Testing a local energy checked on a grid for a quadratic-plus-sextic potential on the line

(a) A particle on the line has H = −d²/dx² + V with V = x⁶ − x²/2 (ħ²/2m = 1). E₀ is its lowest energy among odd states. Writing ψ = xf(|x|) makes f a radial function in 3 dimensions, with ∇²f = f″ + 2f′/x and weight x². Below, x stands for |x|. Let C be the least value of Hξ/ξ at x = 1/2, 1, 3/2 and 2, where ξ > 0 stands for f and has −ξ′/ξ = 2x³/3 + 4x/3. Prove or refute the claim E₀ ≥ C.
(b) As in (a), with V = x⁶ − 2x² and −ξ′/ξ = 2x³/3 + x.

Bounds are rounded outwards (lower ones down, upper ones up), and in the proof C is rounded towards E₀. Gaps and percentages come from the rounded numbers as printed.

(a) The local energy is x⁶ − x²/2 + (10x²/3 + 4) − (4x⁶/9 + 16x⁴/9 + 16x²/9) = 5x⁶/9 − 16x⁴/9 + 19x²/18 + 4, with the values
  x = 1/2: 5/576 − 1/9 + 19/72 + 4 = 799/192
  x = 1: 5/9 − 16/9 + 19/18 + 4 = 23/6
  x = 3/2: 405/64 − 9 + 19/8 + 4 = 237/64
  x = 2: 320/9 − 256/9 + 38/9 + 4 = 46/3
so C = 237/64 < 3.704. But at x = 4/3 it is 20480/6561 − 4096/729 + 152/81 + 4 = 22172/6561, which is lower, so Barta's inequality with ξ does not give C.

For real W(x), integrating ‖f′ + Wf‖² by parts gives H = A†A + U, with A = d/dx + W and U = V + div W − W², where div W = W′ + 2W/x (it is enough to treat f that vanish near x = 0). As A†A ≥ 0, E₀ ≥ inf U, and a number lies under U if the difference can be written with no negative term. With W = bx³ + ax, U = (1 − b²)x⁶ − 2abx⁴ + (−a² + 5b − 1/2)x² + 3a, and inf U is largest near a = 1.27 and b = 0.612. For W = 3x³/5 + 32x/25,
  div W = 3x² + 96/25 and W² = 9x⁶/25 + 192x⁴/125 + 1024x²/625
  U = 16x⁶/25 − 192x⁴/125 + 1077x²/1250 + 96/25
  U − 15/4 = (x² − 5/4)²(16x²/25 + 36/625) + 4x⁴/625 + 7x²/1250 ≥ 0
so E₀ ≥ 15/4 = 3.75. That exceeds C, so the claim is true here.

Upper bound. The mean energy of any trial state is at least E₀. The state f = e^(−ax²/2) has ⟨xⁿ⁺²⟩/⟨xⁿ⟩ = (n + 3)/(2a), and kinetic energy 3a/2. So ⟨H⟩ = 3a/2 + 105/(8a³) − 3/(4a), which has a minimum near a = 2.21, and a = 2 gives E₀ ≤ 3 + 105/64 − 3/8 = 273/64 < 4.266.

A more flexible state does better. Take f = (1 + 5x²/3)φ with φ = e^(−5x²/3), so that f′/φ = −50x³/9. Averaging over the normalized φ², ⟨xⁿ⁺²⟩/⟨xⁿ⟩ = 3(n + 3)/20, so ⟨x²⟩ = 9/20, ⟨x⁴⟩ = 27/80, ⟨x⁶⟩ = 567/1600, ⟨x⁸⟩ = 15309/32000 and ⟨x¹⁰⟩ = 505197/640000. Then
  norm = ⟨25x⁴/9 + 10x²/3 + 1⟩ = 15/16 + 3/2 + 1 = 55/16
  kinetic = ⟨2500x⁶/81⟩ = 175/16
  potential = ⟨25x¹⁰/9 + 10x⁸/3 − 7x⁶/18 − 5x⁴/3 − x²/2⟩ = 56133/25600 + 5103/3200 − 441/3200 − 9/16 − 9/40 = 73269/25600
and E₀ ≤ (175/16 + 73269/25600)/(55/16) < 4.015.

So 3.750 ≤ E₀ ≤ 4.015, a gap of 6.4% of the height above the bottom of the well (4.11). Numerically (uncertified) E₀ ≈ 3.9733. On the same scale the lower bound misses it by 5.4%, and the upper bounds 4.266 and 4.015 by 7.1% and 1.0%. C ≈ 3.7031 lies below the numerical E₀ by 6.6% of that scale.

(b) The local energy is x⁶ − 2x² + (10x²/3 + 3) − (4x⁶/9 + 4x⁴/3 + x²) = 5x⁶/9 − 4x⁴/3 + x²/3 + 3, with the values
  x = 1/2: 5/576 − 1/12 + 1/12 + 3 = 1733/576
  x = 1: 5/9 − 4/3 + 1/3 + 3 = 23/9
  x = 3/2: 405/64 − 27/4 + 3/4 + 3 = 213/64
  x = 2: 320/9 − 64/3 + 4/3 + 3 = 167/9
so C = 23/9 < 2.556. But at x = 5/4 it is 78125/36864 − 625/192 + 25/48 + 3 = 87917/36864, which is lower, so Barta's inequality with ξ does not give C.

With W = bx³ + ax, U = (1 − b²)x⁶ − 2abx⁴ + (−a² + 5b − 2)x² + 3a, and inf U is largest near a = 0.878 and b = 0.726. For W = 3x³/4 + 7x/8,
  div W = 15x²/4 + 21/8 and W² = 9x⁶/16 + 21x⁴/16 + 49x²/64
  U = 7x⁶/16 − 21x⁴/16 + 63x²/64 + 21/8
  U − 21/8 = 7x⁶/16 − 21x⁴/16 + 63x²/64 = (7/16)x²(x² − 3/2)² ≥ 0
so E₀ ≥ 21/8 = 2.625. That exceeds C, so the claim is true here.

Upper bound. The state f = e^(−ax²/2) has ⟨xⁿ⁺²⟩/⟨xⁿ⟩ = (n + 3)/(2a), and kinetic energy 3a/2. So ⟨H⟩ = 3a/2 + 105/(8a³) − 3/a, which has a minimum near a = 2.05, and a = 2 gives E₀ ≤ 3 + 105/64 − 3/2 = 201/64 < 3.141.

A more flexible state does better. Take f = (1 + 3x²/2)φ with φ = e^(−3x²/2), so that f′/φ = −9x³/2. Averaging over the normalized φ², ⟨xⁿ⁺²⟩/⟨xⁿ⟩ = (n + 3)/6, so ⟨x²⟩ = 1/2, ⟨x⁴⟩ = 5/12, ⟨x⁶⟩ = 35/72, ⟨x⁸⟩ = 35/48 and ⟨x¹⁰⟩ = 385/288. Then
  norm = ⟨9x⁴/4 + 3x² + 1⟩ = 15/16 + 3/2 + 1 = 55/16
  kinetic = ⟨81x⁶/4⟩ = 315/32
  potential = ⟨9x¹⁰/4 + 3x⁸ − 7x⁶/2 − 6x⁴ − 2x²⟩ = 385/128 + 35/16 − 245/144 − 5/2 − 1 = −7/1152
and E₀ ≤ (315/32 − 7/1152)/(55/16) = 11333/3960 < 2.862.

So 2.625 ≤ E₀ ≤ 2.862, a gap of 6.1% of the height above the bottom of the well (3.88). Numerically (uncertified) E₀ ≈ 2.7962. On the same scale the lower bound misses it by 4.4%, and the upper bounds 3.141 and 2.862 by 8.9% and 1.7%. C ≈ 2.5556 lies below the numerical E₀ by 6.2% of that scale.